Ground-state energy of soft matter in 4 dimensions with the double-Gaussian potential exp(−2.5r²) − 0.5 exp(−10r²)

Identical classical particles lie in 4 dimensions at mean density 1, with the pair energy v(r) = exp(−2.5r²) − 0.5 exp(−10r²). They may coincide. Bound e₀, the infimum of the energy per particle e over all periodic configurations, with any cell and any number of particles in it.

Bounds are rounded outwards (lower ones down, upper ones up). Unless stated otherwise, gaps come from the printed bounds.

Poisson summation gives, for any smooth and rapidly falling radial h,
e = [ĥ(0) − h(0)]/2 + ½ Σ n (v − h)(r) + ½ Σ m ĥ(k),
where n is the mean number of partners at distance r, m ≥ 0 is the Bragg intensity at |k| > 0 (1 for each reciprocal vector of a lattice), and transforms use exp(−2πik·x). The first term is Cohn and Kumar's bound if h ≤ v and ĥ ≥ 0. Numerically v̂(0) = 1.530, and v̂ dips to −0.0073 at k = 1.28, so h = v isn't allowed. The D₄ crystal has its first Bragg shell at 1.189, and putting that at the dip would take (1.189/1.28)⁴ = 0.74 particles per site.

The best trial crystal from a wider scan, and four of its rivals, with each pair on a site costing v(0) = 0.5. Both v and e use the unrounded r, and e covers all shells, with the tail bounded.
crystal | per site | first three r (n) on other sites | v(r) | e, at most
D₄ | 1 | 1.189 (24), 1.682 (24), 2.06 (96) | 0.0291, 0.000849, 2.48×10⁻⁵ | 0.36111
A₄* | 1 | 1.094 (10), 1.34 (20), 1.729 (20) | 0.0502, 0.0113, 0.000566 | 0.3706
A₄ | 1 | 1.156 (20), 1.636 (30), 2.003 (60) | 0.0353, 0.00125, 4.40×10⁻⁵ | 0.3732
D₄ | 2 | 1.414 (48), 2 (48), 2.449 (192) | 0.00674, 4.54×10⁻⁵, 3.06×10⁻⁷ | 0.4129
A₄ | 2 | 1.375 (40), 1.945 (60), 2.382 (120) | 0.00884, 7.81×10⁻⁵, 6.90×10⁻⁷ | 0.4292

A certificate of degree 3. With x = πr² and y = πk², the transform takes x, x², x³ times e⁻ˣ to 2 − y, 6 − 6y + y², 24 − 36y + 12y² − y³ times e⁻ʸ. So
h = (0.4996 + 0.138x + 0.08928x² − 0.005337x³) e⁻ˣ has
ĥ = (1.183192 − 0.481548y + 0.025236y² + 0.005337y³) e⁻ʸ.
Interval arithmetic proves h ≤ v and ĥ ≥ 0. It's nearly tight at r = 0 (v = 0.5000, h = 0.4996), r = 1.33 (v = 0.01201, h = 0.01199) and k = 1.15 (ĥ = 1.4×10⁻⁵). With ĥ(0) = 1.1832 it gives e₀ ≥ 0.341.

Higher degrees, verified in the same way, with the best of five widths. Gaps are relative to the upper bound. The shells (uncertified) are the first with a weight over 0.001 in the relaxed optimum, the cheapest n, m ≥ 0 that obey Poisson's formula to that degree. No configuration need have them.
degree | x/πr² | r (n) | k (m) | lower bound | gap | seconds (for that width)
3 | 1 | 0 (0.33), 1.335 (44.5) | 1.149 (31.9) | 0.3423 | 5.2% | 0.04
7 | 1 | 0 (0.23), 1.273 (33.4), 2.066 (142) | 1.146 (27), 1.849 (106) | 0.35113 | 2.8% | 0.04
15 | 1 | 0 (0.22), 1.265 (32.3), 1.991 (95.3) | 1.146 (26.5), 1.803 (77.9) | 0.35218 | 2.5% | 0.06
27 | 1 | 0 (0.22), 1.265 (32.2), 1.986 (92.3) | 1.146 (26.4), 1.799 (75.8) | 0.35223 | 2.5% | 0.2
41 | 1.5 | 0 (0.22), 1.265 (32.2), 1.986 (92.3) | 1.146 (26.4), 1.799 (75.7) | 0.35223 | 2.5% | 0.4
So 0.35223 ≤ e₀ ≤ 0.36111.

The gap, from unrounded values, shell by shell in the best trial state:
shell | n or m | share of gap
r = 1.189 | 24 | 47.0%
r = 1.682 | 24 | 30.8%
r = 2.06 | 96 | 1.3%
k = 1.189 | 24 | 14.2%
k = 1.682 | 24 | 4.6%
k = 2.06 | 96 | 1.5%
Farther shells supply 0.6%.

The last h also proves e₀ ≥ 0.60223ρ − 0.25 at every density ρ.